Quantum energy of scalar vibrations on the edge-decorated triangular lattice at T = 1/4

The infinite edge-decorated triangular lattice has sites A, B, C and D in each cell (r₁,r₂). The bonds are A–B, A–B(−1,0), B–C, B–C(1,−1), B–D, B–D(0,−1) and their translates, where a bare letter means cell 0. Each site has one displacement u, with mass 1. Bonds have energy ½κ(u − u′)², with κ = 1 on every bond. With ħ and Boltzmann's constant 1, bound W, the excess of the quantum over the classical mean energy per mode.

Bounds are rounded outwards (lower ones down, upper ones up), and the gaps between them come from the printed numbers.

W is the mean of g = T(y coth y − 1), y = 2√x, over the eigenvalues x = ω² of D, the matrix of force constants. As a sum of 2Tx/(x + ν²) over Matsubara frequencies ν, g(x) has derivatives of alternating sign. The absolute entries of D map the site weights (1, 3, 1, 1) to (8, 24, 8, 8), at most 8 times as much, so x ≤ 8.

Summing the squares in a row of Dᵏ gives the diagonal of D²ᵏ.
At A, C and D, D²: 2² + 2×1² = 6; D⁴: 2×8² + 6² + 10×1² = 174; D⁶: 2×59² + 28² + 10×10² + 2×2² + 6×1² = 8760; D⁸: 2×432² + 174² + 4×81² + 6×80² + 2×32² + 6×16² + 4×3² + 8×2² + 18×1² = 471838.
At B, D²: 6² + 6×1² = 42; D⁴: 42² + 6×8² + 6×1² = 2154; D⁶: 300² + 6×59² + 6×14² + 6×2² + 18×1² = 112104; D⁸: 2154² + 6×432² + 6×150² + 6×32² + 18×16² + 6×2² + 6×1² = 5905242.

For k = 0, 1, …, the moments mₖ = ⟨xᵏ⟩ begin 1, 3, 15, 96, 669, 4788, 34596, 251184. The means of (8 − x)xᵏ begin 5, 9, 24, 99, 564, 3708.

A Gauss, Radau or Lobatto rule replaces the spectrum by a few weighted nodes with the same moments up to order K, fixing none, one or both ends of x's range as nodes. The others are the roots of a polynomial that is orthogonal under the weight which vanishes at those ends. The rule integrates a Hermite interpolant of g, whose remainder has one sign, so rules with a node at 0 give lower bounds and the others upper bounds.
K = 1: Lobatto gives (5/8) g(0) + (3/8) g(8), so W ≥ 0.436.
   Gauss gives g(3), so W ≤ 0.618.
K = 2: Radau gives (2/5) g(0) + (3/5) g(5), so W ≥ 0.520.
   Radau gives (25/31) g(9/5) + (6/31) g(8) ≈ 0.3444 + 0.2253, so W ≤ 0.570.
K = 3: Lobatto gives (13/64) g(0) + (81/128) g(8/3) + (21/128) g(8) ≈ 0 + 0.360 + 0.191, so W ≥ 0.551.
   Gauss, from the roots of 2x² − 17x + 21, gives (8/11) g(3/2) + (3/11) g(7) ≈ 0.270 + 0.293, so W ≤ 0.563.
K = 4: Radau, from the roots of x² − 9x + 13, gives (1/13) g(0) + 0.6758 g((9 − √29)/2) + 0.2473 g((9 + √29)/2) ≈ 0 + 0.2895 + 0.2698, so W ≥ 0.5593.
   Radau, from the roots of 13x² − 93x + 105, gives 0.6892 g((93 − √3189)/26) + 0.20199 g((93 + √3189)/26) + (21/193) g(8) ≈ 0.24335 + 0.19169 + 0.12668, so W ≤ 0.5618.
K = 5: Lobatto, from the roots of 7x² − 60x + 83, gives (43/664) g(0) + 0.6769 g((30 − √319)/7) + 0.20686 g((30 + √319)/7) + (7/136) g(8) ≈ 0 + 0.28110 + 0.21875 + 0.05992, so W ≥ 0.55977.
   Gauss, from the roots of 7x³ − 73x² + 176x − 105, gives 0.338277 g(0.91027) + 0.422878 g(2.2750) + 0.238845 g(7.2433) ≈ 0.08407 + 0.21473 + 0.26171, so W ≤ 0.56051.
K = 6: Radau, from the roots of 35x³ − 469x² + 1816x − 1877, gives (104/1877) g(0) + 0.659971 g(1.65041) + 0.058324 g(4.4538) + 0.226297 g(7.29576) ≈ 0 + 0.263936 + 0.046989 + 0.249060, so W ≥ 0.55998.
   Radau, from the roots of 215x³ − 2049x² + 4024x − 1665, gives 0.17412 g(0.56854) + 0.57663 g(1.9398) + 0.21631 g(7.0219) + (104/3157) g(8) ≈ 0.02888 + 0.26047 + 0.23254 + 0.03835, so W ≤ 0.56024.

Gaps are relative to the last row's midpoint, W ≈ 0.560, and K = 9 is skipped.
K | W ≥ | W ≤ | gap/W
6 | 0.55998 | 0.56024 | 0.046%
7 | 0.560150 | 0.560209 | 0.011%
8 | 0.560179 | 0.560198 | 0.0034%
10 | 0.5601830 | 0.5601845 | 0.00027%
11 | 0.56018403 | 0.56018436 | 5.9×10⁻⁵%
These rules and 20 exact moments took 0.07 s. The Wigner–Kirkwood series begins 1 − 4/3 + 1024/315 − 14272/1575 ≈ −6.144, with growing terms. Over a range of T, K = 8 gives:
T | W ≥ | W ≤
1 | 0.231872 | 0.231873
1/2 | 0.393717 | 0.393718
1/4 | 0.560179 | 0.560198
1/8 | 0.67492 | 0.67545
1/16 | 0.7358 | 0.7376

Taking diagonal elements on B alone, with moments 1, 6, 42, 300, 2154, 15516, …, bounds its kinetic energy per coordinate: 0.589813430 ≤ ⟨p²/2m⟩ ≤ 0.589813502, where classically it is 1/8.